Contact forces on a line: energy bounds for AAAABB with masses 1 : 1

Particles on a continuous line, at zero total momentum, have H = Σpᵢ²/2mᵢ − Σgᵢⱼ δ(xᵢ − xⱼ), with ħ = 1, masses m_A = 1 and m_B = 1, and couplings g_AA = 2, g_AB = 4 and g_BB = 3. Like particles are bosons. Bound the bottom E of the spectrum of AAAABB, and test its stability.

Bounds given as decimals are rounded outwards (lower ones down, upper ones up), and decimal values of ε down. Percentages come from the printed numbers.

Pairs. If the kinetic energy is shared out as Σaᵢⱼpᵢⱼ², with pᵢⱼ conjugate to xᵢ − xⱼ, each attractive pair contributes at least −g²/4a. With μ the reduced mass, the naive a = 1/(10μ) drops the pairs' overall motion, and Hall and Post's a = (mᵢ + mⱼ)/(2μΣm) does not. Their optimized version also mixes spectators' momenta into each pᵢⱼ (particles are numbered alphabetically). Percentages are gaps to the best upper bound, relative to its size.
The attractive pairs AA, AB and BB get a = (1/5, 1/5, 1/5) and E ≥ 6 × (−5) + 8 × (−20) − 45/4 = −805/4 (129%), or a = (1/3, 1/3, 1/3) and E ≥ 6 × (−3) + 8 × (−12) − 27/4 = −483/4 (38%). With p₁₂ = (p₁ − p₂)/2, p₁₅ = (p₁ − p₅)/2 − (1/13)(p₂ + p₃ + p₄) − (1/26)p₆ and p₅₆ = (p₅ − p₆)/2, the shares can be a = (0.22448, 0.41387, 0.29469), rounded down, and E ≥ −111.69 (27%).

Orderings. Cut space into the orderings of the particles, and split each contact's g into shares y and y′ for the two orderings that meet there. In one ordering, give the particles numbers u that step up by y from left to right. Completing the squares |∂ᵢΨ + 2mᵢuᵢΨ|², with Σmu shifted to 0, absorbs those shares and leaves the energy ε = −2[Σmu² − (Σmu)²/Σm], so E ≥ min ε. One choice is y = g/2. Another is Barta's, 2mᵢuᵢ = −∂ᵢ ln ψ for ψ = exp(−Σκᵢⱼ|xᵢ − xⱼ|) with κ = μg, and then ε is ψ's local energy. Mirror images are counted together.
Here κ = 1 (AA), 2 (AB) and 3/2 (BB).
ordering | ε for y = g/2 | 2mu from ψ | its ε
AAAABB | −725/12 | −7, −5, −3, −1, 13/2, 19/2 | −433/4
AAABAB | −95 | −7, −5, −3, 5/2, 3, 19/2 | −377/4
AAABBA | −245/3 | −7, −5, −3, 5/2, 11/2, 7 | −337/4
AABAAB | −281/3 | −7, −5, −3/2, 1, 3, 19/2 | −353/4
AABABA | −365/3 | −7, −5, −3/2, 1, 11/2, 7 | −313/4
AABBAA | −355/4 | −7, −5, −3/2, 3/2, 5, 7 | −305/4
ABAAAB | −245/3 | −7, −11/2, −1, 1, 3, 19/2 | −361/4
ABAABA | −107 | −7, −11/2, −1, 1, 11/2, 7 | −321/4
BAAAAB | −59 | −19/2, −3, −1, 1, 3, 19/2 | −401/4
Halving is limited by AABABA, where u = (0, 1, 3, 5, 7, 9) and E ≥ −2[165 − 25²/6] = −365/3 (39%). Barta's choice is limited by AAAABB, and gives E ≥ −433/4 (23%).

Best shares. Maximizing min ε, with y + y′ ≥ g at each contact, is a convex problem, whose solution is rounded here. The last column compares its multipliers with the orderings' probabilities in the best one-term trial state, each rounded so that they add up to 1.
ordering | y | ε | probability
AAAABB | 1, 1, 1, 3.079, 1.5 | −87.98 | 0.113 / 0.106
AAABAB | 1, 1, 2.373, 0.921, 2.6 | −88.02 | 0.127 / 0.122
AAABBA | 1, 1, 2.552, 1.5, 1.4 | −87.98 | 0.144 / 0.150
AABAAB | 1, 1.714, 1.627, 1, 2.721 | −87.99 | 0.132 / 0.131
AABABA | 1, 1.848, 1.448, 2.015, 1.279 | −88.02 | 0.151 / 0.161
AABBAA | 1, 1.985, 1.5, 1.985, 1 | −87.98 | 0.077 / 0.087
ABAAAB | 1.084, 2.286, 1, 1, 2.816 | −88.00 | 0.128 / 0.120
ABAABA | 1.184, 2.152, 1, 2.152, 1.184 | −88.00 | 0.074 / 0.074
BAAAAB | 2.916, 1, 1, 1, 2.916 | −88.01 | 0.054 / 0.049
So E ≥ −88.02, and with six decimals in y, E ≥ −88.00 (0.26%, 0.1 s).

Upper bounds. The state exp(−Σ c × gap between neighbours) is continuous if each rate c depends only on the two groups that the gap separates, and an ordering then has weight Π1/c, as does its mirror image.
Barta's ψ has c = 7 (A|AAABB), 19/2 (B|AAAAB), 12 (AA|AABB), 25/2 (AB|AAAB), 16 (BB|AAAA), 15 (AAA|ABB) and 27/2 (AAB|AAB), and the weighted mean of its ε gives E ≤ −87.41. Rates (7.3, 9, 12, 13, 15, 15, 14) give −87.49, and a sum of six such terms gives −87.77 (6.2 s).

Result. The same method bounds the fragments, whose energies are the break-up thresholds. For the whole cluster, −88.00 ≤ E ≤ −87.77. The thresholds obey E(AAABB) ≥ −55.53, E(AAAAB) ≥ −40.84, E(AABB) + E(AA) ≥ −32.02 and E(AAAB) + E(AB) ≥ −27.44, and the rest are no lower than the last, so AAAABB is stable by at least 32.